Euler–Rayleigh sums for a confined well on the line

(a) A particle on the line is kept in |x| < 1, with ∂ψ/∂n = −4ψ at |x| = 1. It has H = p² − λv, with ħ = 1 and v = 1. Enclose the coupling λ₁ above which it has a negative level. Also bound the next such coupling λ₂ with the same symmetry.
(b) Enclose the coupling λ₁ above which it has a negative level among odd states. The rest is as in (a).

Bounds are rounded outwards (lower ones down, upper ones up). Gaps and percentages come from the rounded numbers as printed.

(a) The lowest state f is even, so work on 0 < x < 1. The wall sets f′(1) = −4f(1). The regular solution of −f″ = λvf is Σ(−λ)ᵏfₖ, with f₀ = 1, and each xⁿ in vfₖ puts xⁿ⁺²/((n + 1)(n + 2)) into fₖ₊₁. With cₖ = fₖ(1) + fₖ′(1)/4, Σ(−λ)ᵏcₖ is entire of order ½ and equals Π(1 − λ/λⱼ). Newton's identities give sₖ = Σλⱼ⁻ᵏ, and sₖ^(−1/k) < λ₁ < sₖ₋₁/sₖ.

Order 1:
  f₁ = x²/2
  c₁ = 3/4
  s₁ = c₁ = 3/4
so λ₁ ≥ 1.333.

Order 2:
  f₂ = x⁴/24
  c₂ = 1/12
  s₂ = c₁s₁ − 2c₂ = 9/16 − 1/6 = 19/48
so λ₁ ≥ 1.5894 and λ₁ ≤ 1.8948.

Order 3:
  f₃ = x⁶/720
  c₃ = 1/288
  s₃ = c₁s₂ − c₂s₁ + 3c₃ = 19/64 − 1/16 + 1/96 = 47/192
so λ₁ ≥ 1.59858 and λ₁ ≤ 1.61703.

Order 4:
  f₄ = x⁸/40320
  c₄ = 1/13440
  s₄ = c₁s₃ − c₂s₂ + c₃s₁ − 4c₄ = 47/256 − 19/576 + 1/384 − 1/3360 = 12331/80640
so λ₁ ≥ 1.599145 and λ₁ ≤ 1.600844.

Order 5:
  f₅ = x¹⁰/3628800
  c₅ = 1/1036800
  s₅ = c₁s₄ − c₂s₃ + c₃s₂ − c₄s₁ + 5c₅ = 12331/107520 − 47/2304 + 19/13824 − 1/17920 + 1/207360 = 277559/2903040
so λ₁ ≥ 1.599188 and λ₁ ≤ 1.5993573.

So 1.5991880 ≤ λ₁ ≤ 1.5993573, a gap of 0.011% of λ₁ itself. Numerically (uncertified) λ₁ ≈ 1.59919184. On the same scale the lower bounds 1.3330000, 1.5894000, 1.5985800, 1.5991450 and 1.5991880 miss it by 17%, 0.61%, 0.038%, 0.0029% and 0.00024%, and the upper bounds 1.8948000, 1.6170300, 1.6008440 and 1.5993573 by 18%, 1.1%, 0.10% and 0.010%.

Removing the first term from s₂, which works best, gives λ₂ ≥ (19/48 − 1/1.5993573²)^(−1/2) ≥ 14.2, against about 15.5 (uncertified).

(b) Writing ψ = xf(|x|) makes f a radial function in 3 dimensions, with ∇²f = f″ + 2f′/x and weight x². Below, x stands for |x|. The wall sets f′(1) = −5f(1). The regular solution of −∇²f = λvf is Σ(−λ)ᵏfₖ, with f₀ = 1, and each xⁿ in vfₖ puts xⁿ⁺²/((n + 2)(n + 3)) into fₖ₊₁. With cₖ = fₖ(1) + fₖ′(1)/5, Σ(−λ)ᵏcₖ is entire of order ½ and equals Π(1 − λ/λⱼ).

Order 1:
  f₁ = x²/6
  c₁ = 7/30
  s₁ = c₁ = 7/30
so λ₁ ≥ 4.28.

Order 2:
  f₂ = x⁴/120
  c₂ = 3/200
  s₂ = c₁s₁ − 2c₂ = 49/900 − 3/100 = 11/450
so λ₁ ≥ 6.39 and λ₁ ≤ 9.55.

Order 3:
  f₃ = x⁶/5040
  c₃ = 11/25200
  s₃ = c₁s₂ − c₂s₁ + 3c₃ = 77/13500 − 7/2000 + 11/8400 = 83/23625
so λ₁ ≥ 6.578 and λ₁ ≤ 6.958.

Order 4:
  f₄ = x⁸/362880
  c₄ = 13/1814400
  s₄ = c₁s₃ − c₂s₂ + c₃s₁ − 4c₄ = 83/101250 − 11/30000 + 11/108000 − 13/453600 = 373/708750
so λ₁ ≥ 6.6023 and λ₁ ≤ 6.6757.

Order 5:
  f₅ = x¹⁰/39916800
  c₅ = 1/13305600
  s₅ = c₁s₄ − c₂s₃ + c₃s₂ − c₄s₁ + 5c₅ = 373/3037500 − 83/1575000 + 121/11340000 − 13/7776000 + 1/2661120 = 1549/19490625
so λ₁ ≥ 6.60624 and λ₁ ≤ 6.62202.

So 6.60624 ≤ λ₁ ≤ 6.62202, a gap of 0.24% of λ₁ itself. Numerically (uncertified) λ₁ ≈ 6.607118. On the same scale the lower bounds 4.28000, 6.39000, 6.57800, 6.60230 and 6.60624 miss it by 35%, 3.3%, 0.44%, 0.073% and 0.013%, and the upper bounds 9.55000, 6.95800, 6.67570 and 6.62202 by 45%, 5.3%, 1.0% and 0.23%.

Removing the first term from s₂, which works best, gives λ₂ ≥ (11/450 − 1/6.62202²)^(−1/2) ≥ 24.6, against about 28.7 (uncertified).